Is there a complete gap above band 8 of a square lattice with plane group p4?

An atom in the infinite continuum has H = −∇² + V with

V = −2 (cos x + cos y) + 2 (cos 2x + cos 2y) + [cos(2x + y) + cos(x − 2y)].

Lengths are in units of a/2π and energies of (2πħ/a)²/2m, for a square of side a. Reciprocal vectors G = (h, j) have integer entries, and |G|² = h² + j². Bound Δ = min E₉(k) − max E₈(k), over the whole Brillouin zone of the primitive cell.

Bounds are rounded outwards (lower ones down, upper ones up), and squared distances are rounded up. Percentages and bounds on Δ come from the printed numbers, unless marked “before rounding” or “by slope”.

Term by term V ≥ −(2×2 + 2×2 + 1×2) = −10, and subdividing the cell proves V ≥ v = −5.4. Treated as separate oscillators (uncertified), the wells give Δ ≈ 0.60.

well at (in units of π) | per primitive cell | V | curvatures κ | quanta √(2κ) | lowest level
(0.33, 0.48) | 4 | −5.39 | 8.38, 11.0 | 4.09, 4.69 | −1.00

Symmetry and time reversal leave 1/4 of the zone, a triangle with corners Γ = (0, 0), M = (1/2, 1/2) and M′ = (1/2, −1/2), where |k|² ≤ 1/2. Plane waves up to a cutoff give upper bounds. On the rest H(k) ≥ d(G) = (|G| − |k|max)² − 5.4. If every d exceeds 3, subtracting Σ V|G⟩⟨G|V/(d − 3) over them (Schur) gives a lower matrix, whose levels below 3 are lower bounds at every k. Where a coarse search puts the edges, the two matrices give:

G² up to | waves | least d | E₈ at X = (1/2, 0) | E₉ at X = (1/2, 0)
2 | 9 | (√4 − 0.707)² − 5.4 ≈ −3.7 | ≤ 3.551, no lower bound | ≤ 5.620, no lower bound
5 | 21 | (√8 − 0.707)² − 5.4 ≈ −0.9 | ≤ 1.848, no lower bound | ≤ 2.928, no lower bound
13 | 45 | (√16 − 0.707)² − 5.4 ≈ 5.4 | [1.230, 1.457] | [2.208, 2.385]
29 | 97 | (√32 − 0.707)² − 5.4 ≈ 19.1 | [1.39030, 1.39113] | [2.33616, 2.33693]
53 | 177 | (√58 − 0.707)² − 5.4 ≈ 42.3 | [1.390597, 1.390599] | [2.336434, 2.336436]

With 177 waves, the symmetry points and corners show that Δ ≤ 2.337 − 1.39 = 0.947:

k | levels for V = 0 | lower bands, roughly | E₈ | E₉
Γ | 0, 1 (×4), 2 (×4) | −2.15, −1.66, −1.66, −1.09, 0.49, 1.12, 1.26 | [1.264, 1.265] | [2.902, 2.903]
X = (1/2, 0) | 1/4 (×2), 5/4 (×4), 9/4 (×2), 13/4 (×4) | −2.13, −1.69, −1.65, −1.11, 0.55, 1.21, 1.23 | [1.390, 1.391] | [2.336, 2.337]
M | 1/2 (×4), 5/2 (×8) | −2.12, −1.68, −1.68, −1.13, 0.63, 1.31, 1.34 | [1.339, 1.340] | [2.374, 2.375]

In between, use that H(k) − |k|² is affine in k. Cut the domain into six cells and freeze the eight lowest states of each centre. Their top Ritz value is at least E₈ and convex in k, so the corners prove E₈ ≤ 1.556:

corners | top Ritz value there
Γ, (1/4, 0), (1/4, −1/4) | 1.347, 1.352, 1.392
Γ, (1/4, 1/4), (1/4, 0) | 1.354, 1.384, 1.360
(1/4, −1/4), (1/2, 0), M′ | 1.395, 1.524, 1.541
(1/4, 0), (1/4, 1/4), (1/2, 0) | 1.355, 1.395, 1.509
(1/4, 0), (1/2, 0), (1/4, −1/4) | 1.365, 1.491, 1.379
(1/4, 1/4), M, (1/2, 0) | 1.390, 1.546, 1.556

For E₉, cut the domain afresh, and in each cell add to the lower matrix a large multiple of the projector on the centre's eight lowest states. That has rank eight, so the least eigenvalue μ is still at most E₉. For any point c, μ − |k − c|² is concave in k, so its least value at the corners bounds the whole cell. With rounded entries this gives E₉ ≥ 2.148:

corners | μ there | c | squared distance to c | least difference
Γ, (1/4, 0), (1/4, −1/4) | 2.861, 2.553, 2.513 | (0.25, −0.21) | 0.107, 0.045, 0.002 | 2.508
Γ, (1/4, 1/4), (1/2, 0) | 2.769, 2.537, 2.148 | (1/2, 0) | 0.250, 0.125, 0 | 2.148
(1/4, −1/4), (1/2, −1/4), M′ | 2.500, 2.315, 2.254 | M′ | 0.125, 0.063, 0 | 2.252
(1/4, −1/4), (1/2, 0), (1/2, −1/4) | 2.473, 2.291, 2.326 | (0.5, −0.05) | 0.103, 0.003, 0.040 | 2.286
(1/4, 0), (1/2, 0), (1/4, −1/4) | 2.556, 2.220, 2.529 | (1/2, 0) | 0.063, 0, 0.125 | 2.220
(1/4, 1/4), M, (1/2, 0) | 2.474, 2.187, 2.313 | (0.5, 0.38) | 0.080, 0.015, 0.145 | 2.168

Conversely, E₈ ≥ 1.390597 at X = (1/2, 0) and E₉ ≤ 2.336436 there too, so Δ ≤ 0.945839. The slack is the distance to that, as a share of its size. Now bisect the worst cell repeatedly, each half keeping its parent's bound if that is better. Here the corner values and distances aren't rounded. For comparison, the last column uses only that √(E + 5.4) has slope at most 1 in k, with at least as many cells.

cells | max E₈ ≤ | min E₉ ≥ | Δ ≥ | slack | time | Δ ≥, by slope
1 + 1 | 2.000 | 1.620 | −0.380 | 140% | 29 ms | −4.601
6 + 6 | 1.556 | 2.148 | 0.592 | 37% | 0.2 s | −1.607
24 + 24 | 1.415 | 2.315 | 0.900 | 4.8% | 0.9 s | −0.348
100 + 100 | 1.39067 | 2.33628 | 0.94561 | 0.024% | 3.6 s | 0.403

So 0.94561 ≤ Δ ≤ 0.945839, and the gap is complete. Before rounding, the cutoff's uncertainty in the two levels behind the upper bound makes up under 1% of this interval. Discarding the cells whose bounds rule them out puts the maximum within 0.032 of X = (1/2, 0) and the minimum within 0.13 of X = (1/2, 0), up to symmetry. The oscillator estimate is about 0.63 times the gap.

The same proof at other depths gives:

V scaled by | max E₈ | min E₉ | Δ
0.25 | [2.600, 2.601] | [2.455, 2.456] | [−0.146, −0.144]
0.5 | [2.351, 2.357] | [2.442, 2.444] | [0.085, 0.093]
0.75 | [1.952, 1.953] | [2.422, 2.424] | [0.469, 0.472]
1 | [1.390597, 1.39067] | [2.33628, 2.336436] | [0.94561, 0.945839]

The gap opens between 0.25 and 0.5 times this depth.